The order of the low levels of HeH₄⁴⁺ (centred tetrahedron, R = 1 bohr)

Two electrons move in the continuum around fixed nuclei: He, H(2), H(3) and H(4) form a regular tetrahedron, at a distance R from H(1) at its centre, where R = 1. In atomic units Ĥ = h₁ + h₂ + 1/r₁₂, with h = −∇²/2 − 1/r_H(1) − 2/r_He − 1/r_H(2) − 1/r_H(3) − 1/r_H(4). Energies omit the nuclear repulsion, 3·1/1 + 2/1 + 3·1/1.633 + 3·2/1.633 ≈ 10.511. The point group is C3v, with H(1) at (0, 0, 0.17), He at (0, 0, −0.83) and H(2) at (0.94, 0, 0.50) and the others placed by symmetry. Levels are numbered 1¹A₁, 2¹A₁, … in each sector. How much of their order can be proved?

Bounds are rounded outwards (lower ones down, upper ones up). Gaps come from the printed numbers.

The states of h below −0.89 are counted by the eigenvalues above 1 of its Birman–Schwinger kernel. Expanding that in 1925 Sturmians, with a bound on the rest, shows that eigenvalue number 30 is at most 0.959, so there are only 29: 10×a₁ + 9×e + a₂. Gaussian orbitals |i⟩ approximate those, and 3×a₁ + 2×e more allow for correlation. Bounds on their residuals prove h ≥ Σ eᵢ|i⟩⟨i| − 0.89(1 − P), where P projects on all 36. These are the main ones used below, with their radius about the centre of charge, their mean inverse distance from each kind of centre (which shows where they sit) and their e:

orbital | √⟨r²⟩ | ⟨1/r_H(1)⟩ | ⟨1/r_He⟩ | ⟨1/r_H(2)⟩ | e
1a₁ | 0.912 | 1.46 | 1.59 | 0.82 | −5.240
2a₁ | 1.19 | 1.11 | 1.40 | 0.83 | −3.822
1e | 1.39 | 0.90 | 0.70 | 0.87 | −3.144
3a₁ | 1.98 | 0.86 | 0.65 | 0.58 | −2.349
4a₁ | 2.0 | 0.64 | 0.69 | 0.60 | −2.019
2e | 1.9 | 0.61 | 0.66 | 0.60 | −1.978
3e | 2.1 | 0.57 | 0.51 | 0.55 | −1.809
5a₁ | 2.6 | 0.53 | 0.60 | 0.43 | −1.701

Without repulsion a configuration has its bare energy, the sum of its e. A state with an electron outside P is only known to lie above −5.240 − 0.89 = −6.130, a ceiling on every bound from these orbitals. Bazley's projection restores part of the repulsion: by Cauchy–Schwarz, 1/r₁₂ is at least the operator that is (Q r₁₂ Q)⁻¹ on a set Q of configurations and 0 elsewhere, so that replacement lowers every level. Here Q holds all 1296 products, and the true Ĥ in the same space gives upper bounds (28 s). Each gap is relative to the level's distance below the one-electron ion at −5.239.

level | leading configuration (uncertified) | its bare energy | lower | upper | gap
1¹A₁ | (1a₁)² 97% | −5.240 − 5.240 = −10.480 | −9.465 | −9.402 | 1.5%
1³A₁ | 1a₁ 2a₁ 99% | −5.240 − 3.822 = −9.062 | −8.382 | −8.367 | 0.48%
2¹A₁ | 1a₁ 2a₁ 94% | −5.240 − 3.822 = −9.062 | −8.029 | −7.945 | 3.1%
1³E | 1a₁ 1e 99% | −5.240 − 3.144 = −8.384 | −7.750 | −7.725 | 1.0%
1¹E | 1a₁ 1e 96% | −5.240 − 3.144 = −8.384 | −7.628 | −7.566 | 2.7%
2³A₁ | 1a₁ 3a₁ 97% | −5.240 − 2.349 = −7.589 | −7.056 | −7.040 | 0.89%
3¹A₁ | 1a₁ 3a₁ 90% | −5.240 − 2.349 = −7.589 | −6.972 | −6.920 | 3.1%
4¹A₁ | (2a₁)² 67% | −3.822 − 3.822 = −7.644 | −6.901 | −6.873 | 1.7%
3³A₁ | 1a₁ 4a₁ 95% | −5.240 − 2.019 = −7.259 | −6.740 | −6.719 | 1.4%
2³E | 1a₁ 2e 95% | −5.240 − 1.978 = −7.218 | −6.681 | −6.657 | 1.7%
2¹E | 1a₁ 2e 88% | −5.240 − 1.978 = −7.218 | −6.674 | −6.647 | 1.9%
5¹A₁ | 1a₁ 4a₁ 61% | −5.240 − 2.019 = −7.259 | −6.650 | −6.587 | 4.7%
3³E | 1a₁ 3e 96% | −5.240 − 1.809 = −7.049 | −6.567 | −6.549 | 1.4%
3¹E | 1a₁ 3e 93% | −5.240 − 1.809 = −7.049 | −6.564 | −6.545 | 1.5%
4³A₁ | 1a₁ 5a₁ 94% | −5.240 − 1.701 = −6.941 | −6.502 | −6.487 | 1.2%

The same calculation puts every other level at −6.475 or above, so exactly 5·1 + 3·2 + 4·3 + 3·6 = 41 states lie lower, counting each level's spin and spatial degeneracy. The proved order is 1¹A₁ < 1³A₁ < 2¹A₁ < 1³E < 1¹E < 2³A₁ < 3¹A₁ < 4¹A₁ < 3³A₁ < {2³E, 2¹E, 5¹A₁} < {3³E, 3¹E} < 4³A₁, with chains of overlapping enclosures in braces. Within braces, 2³E lies below 5¹A₁. Repulsion puts 3¹A₁ below 4¹A₁, although 1a₁ 3a₁ starts 0.055 above (2a₁)².

Separate Temple–Lehmann bounds with correlated Gaussians narrow 1¹A₁ to [−9.409655, −9.409485], 1³A₁ to [−8.368686, −8.368454] and 1³E to [−7.729550, −7.728885].

Where one configuration makes up at least half of both a triplet and a singlet of the same symmetry, the best of these enclosures test Hund's rule. The means are those of the pure configuration in each spin:

configuration | levels | ⟨r₁₂⟩ | ⟨1/r₁₂⟩ | singlet − triplet | lower level
1a₁ 2a₁ | 1³A₁, 2¹A₁ | 1.60, 1.12 | 0.713, 1.22 | [0.339454, 0.423686] | triplet
1a₁ 1e | 1³E, 1¹E | 1.70, 1.45 | 0.676, 0.884 | [0.100885, 0.163550] | triplet
1a₁ 3a₁ | 2³A₁, 3¹A₁ | 2.04, 1.97 | 0.573, 0.737 | [0.068, 0.136] | triplet
1a₁ 4a₁ | 3³A₁, 5¹A₁ | 2.08, 2.05 | 0.569, 0.641 | [0.069, 0.153] | triplet
1a₁ 2e | 2³E, 2¹E | 1.98, 1.95 | 0.591, 0.653 | [−0.017, 0.034] | undecided
1a₁ 3e | 3³E, 3¹E | 2.21, 2.19 | 0.526, 0.554 | [−0.015, 0.022] | undecided